The third electron miniband of a CdZnSe/ZnSe superlattice with nine layers in 25 nm

At zero in-plane momentum, an electron's envelope u(z) has H = −(d/dz) p (d/dz) + V, with p = (38.1/m) meV nm² for a relative mass m. These model layers repeat without end:

layer | material | d (nm) | V (meV) | m
1 | ZnSe | 1.5 | 250 | 0.16
2 | Cd0.3Zn0.7Se | 5 | 0 | 0.14
3 | Cd0.15Zn0.85Se | 1 | 120 | 0.15
4 | ZnSe | 2 | 250 | 0.16
5 | Cd0.3Zn0.7Se | 5 | 0 | 0.14
6 | Cd0.15Zn0.85Se | 1.5 | 120 | 0.15
7 | ZnSe | 1.5 | 250 | 0.16
8 | Cd0.3Zn0.7Se | 6 | 0 | 0.14
9 | Cd0.15Zn0.85Se | 1.5 | 120 | 0.15

Enclose miniband 3 for all Bloch vectors, in meV.

All bounds are rounded outwards (lower ones down, upper ones up). Widths, gaps and percentages come from the printed bounds.

A free (Neumann) cut lets u jump, so it can only lower the levels. A hard (Dirichlet) one forces u = 0, and can only raise them. Neither leaves any dependence on the Bloch vector. Cutting all nine interfaces leaves boxes with levels V + p(jπ/d)², from j = 0 if free and j = 1 if hard. Here p ≈ 238.125, 272.14, 254.0, 238.125, 272.14, 254.0, 238.125, 272.14, 254.0 and pπ²/d² ≈ 1045, 107.4, 2507, 587.5, 107.4, 1114, 1045, 74.61, 1114. Rounded outwards, the free levels start 0, 0, 0, 74 and the hard ones 75, 108, 108, 299.

Cutting through the middles of layers 1, 4 and 7 leaves three wells.

between layers | lowest free levels ≥ | lowest hard levels ≤
1 and 4 | 38.9, 148.4 | 53.4, 208.4
4 and 7 | 40.5, 146.4 | 50.2, 193.3
7 and 1 | 30.7, 117.3 | 40.3, 157.1

Sorted, these put miniband 3 in [40.5, 53.4] and miniband 4 above 117.3, which proves a gap between them.

Each level is certified by a count. A layer's solution with end values u and w gives ⟨H − E⟩ = a(u² + w²) − 2buw, where q = √(|E − V|/p), a = pq cot qd and b = pq/sin qd (hyperbolic if E < V). Adding these forms gives an exact Schur complement, a cyclic matrix in which neighbouring interfaces couple by −b (the last by +b if u is antiperiodic). So the levels below E number Σ ⌊qd/π⌋, over layers with E > V, plus that matrix's negative pivots (Wittrick–Williams).

By Floquet theory the bottom of miniband 3 is the third periodic level. At E = 47.5, with p and q unrounded in the later columns:

layer | E − V | q | qd | a | b
1 | −202.5 | 0.9222 | 1.383 | 249.06 | 117.52
2 | 47.5 | 0.4178 | 2.089 | −64.81 | 130.87
3 | −72.5 | 0.5343 | 0.534 | 277.72 | 242.31
4 | −202.5 | 0.9222 | 1.844 | 230.85 | 71.23
5 | 47.5 | 0.4178 | 2.089 | −64.81 | 130.87
6 | −72.5 | 0.5343 | 0.801 | 204.12 | 152.48
7 | −202.5 | 0.9222 | 1.383 | 249.06 | 117.52
8 | 47.5 | 0.4178 | 2.507 | −154.34 | 191.70
9 | −72.5 | 0.5343 | 0.801 | 204.12 | 152.48

From the interface before layer 1, the diagonal is 453.18, 184.25, 212.91, 508.57, 166.04, 139.31, 453.18, 94.72, 49.78 and the corner entry −152.48. These rounded entries have pivots 453, 154, 102, −69.7, 239, 67.6, 109, −31.7, 132, of the same signs as the exact ones, so the count is 0 + 2 = 2 and the bottom is above 47.5.

The top of miniband 3 is the third antiperiodic level. At E = 48.7:

layer | E − V | q | qd | a | b
1 | −201.3 | 0.9194 | 1.379 | 248.58 | 117.72
2 | 48.7 | 0.4230 | 2.115 | −69.69 | 134.57
3 | −71.3 | 0.5298 | 0.530 | 277.33 | 242.49
4 | −201.3 | 0.9194 | 1.839 | 230.30 | 71.43
5 | 48.7 | 0.4230 | 2.115 | −69.69 | 134.57
6 | −71.3 | 0.5298 | 0.795 | 203.57 | 152.74
7 | −201.3 | 0.9194 | 1.379 | 248.58 | 117.72
8 | 48.7 | 0.4230 | 2.538 | −167.04 | 202.87
9 | −71.3 | 0.5298 | 0.795 | 203.57 | 152.74

From the interface before layer 1, the diagonal is 452.15, 178.89, 207.64, 507.63, 160.61, 133.88, 452.15, 81.54, 36.53 and the corner entry 152.74. These rounded entries have pivots 452, 148, 85.5, −180, 189, 38.0, −161, 167, −13.4, of the same signs as the exact ones, so the count is 0 + 3 = 3 and the top is below 48.7.

Bisecting on the same count gives the levels for each choice of cut:

cut at | bottom ≥ | top ≤ | excess over the last row's width | time
every interface | 0 | 108 | 9630% | –
every barrier | 40.5 | 53.4 | 1062% | 0.6 s
middle of layer 1 only | 46.16 | 52.53 | 474% | 0.1 s on average
middle of layer 2 only | 47.2 | 128.8 | 7251% | –
middle of layer 3 only | 45.3 | 60.2 | 1242% | –
middle of layer 4 only | 45.11 | 49.22 | 270% | –
middle of layer 5 only | 44.6 | 126.2 | 7251% | –
middle of layer 6 only | 46.4 | 57.2 | 873% | –
middle of layer 7 only | 47.41 | 48.76 | 22% | –
middle of layer 8 only | 44.6 | 120.3 | 6720% | –
middle of layer 9 only | 47.43 | 48.73 | 17% | –
no cut | 47.57 | 48.68 | – | 0.1 s

The free cut in layer 4 loses about 2.5 at the bottom. Adding γu² just after it and subtracting γu² just before it changes nothing in the uncut crystal, but makes the bound 47.39 at γ = 840, 47.57 at γ = 1700 and 47.53 at γ = 3400 meV nm. These γ are chosen from the uncut crystal's edge state, as about half, once and twice its p(du/dz)/u ≈ 1678 there.

With no cut, the bottom is also at most 47.58 and the top at least 48.67, so the width lies in [1.09, 1.11]. Miniband 2 ends in [44.40, 44.41], so the gap below lies in [3.16, 3.18]. Miniband 4 starts in [129.09, 129.10], so the gap above lies in [80.41, 80.43].